Density-matrix conditions for a seven-site cluster with eight bonds in the attractive Hubbard model

The seven sites have one orbital each, and the eight bonds are 1–2–3–4–5–6, 1–6, 1–7 and 2–6. The Hamiltonian is H = −t Σ hᵢⱼ + U Σ nᵢ↑nᵢ↓, where hᵢⱼ = Σσ (c†ᵢσ cⱼσ + h.c.) hops along a bond. Here t = −1 and U = −4, so energies are in units of |t|.

We bound E₀, the lowest energy of this finite lattice model with six electrons and any spin, by minimizing ⟨H⟩ under conditions that every two-electron density matrix obeys. The dual solutions are verified in interval arithmetic.

Bounds are rounded outwards (lower ones down, upper ones up, after a tiny safety margin that can shift even round values). Gaps, gains and their percentages come from the printed numbers, and those marked ≤ are rounded up.

The one-electron levels are −1.846, −1.618, −1.231, 0.272, 0.618, 1.284 and 2.521, so six free electrons close a shell below a gap of 1.503. The best determinant found gives E₀ ≤ −15.440 and a Lanczos vector of spin 0 over 1225 determinants gives E₀ ≤ −16.532, a correlation energy of 1.092.

Averaged over spin rotations and the symmetry (2↔6, 3↔5), the one- and two-electron density matrices have 365 distinct entries, which fix ⟨H⟩ and are tied by ⟨Σnᵢ⟩ = 6 and ⟨c†c(Σnᵢ − 6)⟩ = 0. Condition D asks for ⟨A†A⟩ ≥ 0 for every combination A of products cc, which gives blocks of 28 singlet and 21 triplet pairs. Alone, it lets all 15 electron pairs take the ground state of two electrons with the one-body terms divided by 5. That energy is at least −4.0988 for a singlet and −0.6928 for a triplet, so E₀ ≥ 15×(−4.0988) = −61.4820. This puts 2.10 electrons in one orbital.

Q does the same for c†c†, and G for c†c less a constant, with 49 charge and 49 spin operators. T1 and T2 ask for ⟨A†A + AA†⟩ ≥ 0 with A made of ccc or of c†cc, in which three-electron terms cancel; T2 has 343 spin-½ and 147 spin-3/2 operators. Symmetry splits the blocks further.

conditions | largest block | seconds | E₀ ≥ | gap/correlation energy
DQ | 18 | 0.1 | −61.072 | 4079%
DG | 29 | 0.3 | −16.753 | 20%
DQG | 29 | 0.3 | −16.744 | 19%
DQG + T1 | 60 | 0.6 | −16.673 | 13%
DQG + T2 terms within a bond | 32 | 0.4 | −16.744 | 19%
DQG + T2 terms on any two sites | 77 | 0.6 | −16.637 | 9.6%
DQG + T1 + T2 | 185 | 5.3 | −16.556 | 2.2%

The optima found violate the missing conditions by these lowest eigenvalues, for A with a unit vector of coefficients over distinct products of spin orbitals.

optimum | Q (singlet, triplet) | G (charge, spin) | T1 (spin ½, 3/2) | T2 (spin ½, 3/2)
D | −1.0, −1.0 | −4.0, −4.2 | −1.6, −1.6 | −4.2, −4.2
DQ | imposed | −2.0, −2.0 | −0.50, −0.50 | −2.0, −2.0
DG | −0.034, ≥ 0 | imposed | −0.069, −0.023 | −0.081, −0.050
DQG | imposed | imposed | −0.045, −0.020 | −0.064, −0.042
DQG + T1 | imposed | imposed | imposed | −0.020, −0.014

A most violated T2 operator at the DQG optimum has 0.01%, 42.80% and 57.19% of its weight on one, two and three sites. Of the 0.188 that T1 and T2 gain together, T1 alone brings 38% and T2 within bonds 0%. Taking one block out of DQG lowers its unrounded bound by 44.040 for G's spin block, 0.080 for G's charge block, 0.057 for D's singlets, 0.014 for D's triplets and 0.008 for Q's singlets, and by under 0.001 for Q's triplets. Some of the uncertified optimal moments compare with the symmetry-averaged trial state's as follows.

moment | DQ | DQG | all five | trial state
⟨n₁⟩ | 0.837 | 1.257 | 1.309 | 1.328
⟨n₂⟩ | 0.842 | 1.013 | 1.003 | 1.006
⟨n₃⟩ | 0.850 | 0.712 | 0.700 | 0.690
⟨n₄⟩ | 0.855 | 0.966 | 0.974 | 0.985
⟨n₇⟩ | 0.925 | 0.325 | 0.312 | 0.294
⟨n₁↑n₁↓⟩ | 2.068 | 0.514 | 0.530 | 0.538
⟨n₂↑n₂↓⟩ | 2.079 | 0.388 | 0.368 | 0.367
⟨n₃↑n₃↓⟩ | 2.109 | 0.256 | 0.243 | 0.237
⟨n₄↑n₄↓⟩ | 2.121 | 0.378 | 0.375 | 0.379
⟨n₇↑n₇↓⟩ | 2.307 | 0.109 | 0.099 | 0.090
⟨h₁₂⟩ | −0.220 | −0.857 | −0.852 | −0.853
⟨h₁₇⟩ | −0.171 | −0.958 | −0.991 | −0.991
⟨h₂₃⟩ | −0.186 | −0.959 | −0.949 | −0.942
⟨h₂₆⟩ | −0.204 | −0.905 | −0.933 | −0.949
⟨h₃₄⟩ | −0.200 | −1.048 | −1.060 | −1.068
⟨S₁·S₂⟩ | −0.015 | −0.045 | −0.053 | −0.054
⟨S₁·S₇⟩ | −0.008 | −0.060 | −0.066 | −0.067
⟨S₂·S₃⟩ | −0.010 | −0.054 | −0.059 | −0.060
⟨S₂·S₆⟩ | −0.013 | −0.054 | −0.061 | −0.063
natural occupation 2 | 1.000 | 1.814 | 1.808 | 1.814
natural occupation 3 | 1.000 | 1.704 | 1.731 | 1.744
natural occupation 4 | 0.907 | 0.214 | 0.210 | 0.202
natural occupation 5 | 0.806 | 0.193 | 0.190 | 0.182

As the electron number N varies, the first three rungs give these lower bounds.

N | best determinant | trial spin | E₀ ≤ | DQ | DG | DQG | last gap/correlation energy
2 | −5.27779 | 0 | −5.74141 | −5.74142 | −5.74142 | −5.74142 | ≤0.01%
3 | −7.188 | 1/2 | −7.580 | −13.620 | −8.588 | −8.588 | 257%
4 | −10.458 | 0 | −11.320 | −25.496 | −11.406 | −11.406 | 10%
5 | −12.275 | 1/2 | −13.108 | −41.353 | −14.129 | −14.109 | 120%
6 | −15.440 | 0 | −16.532 | −61.072 | −16.753 | −16.744 | 19%
7 | −16.642 | 1/2 | −17.546 | −84.001 | −18.846 | −18.742 | 132%
8 | −19.530 | 0 | −20.334 | −65.035 | −20.726 | −20.585 | 31%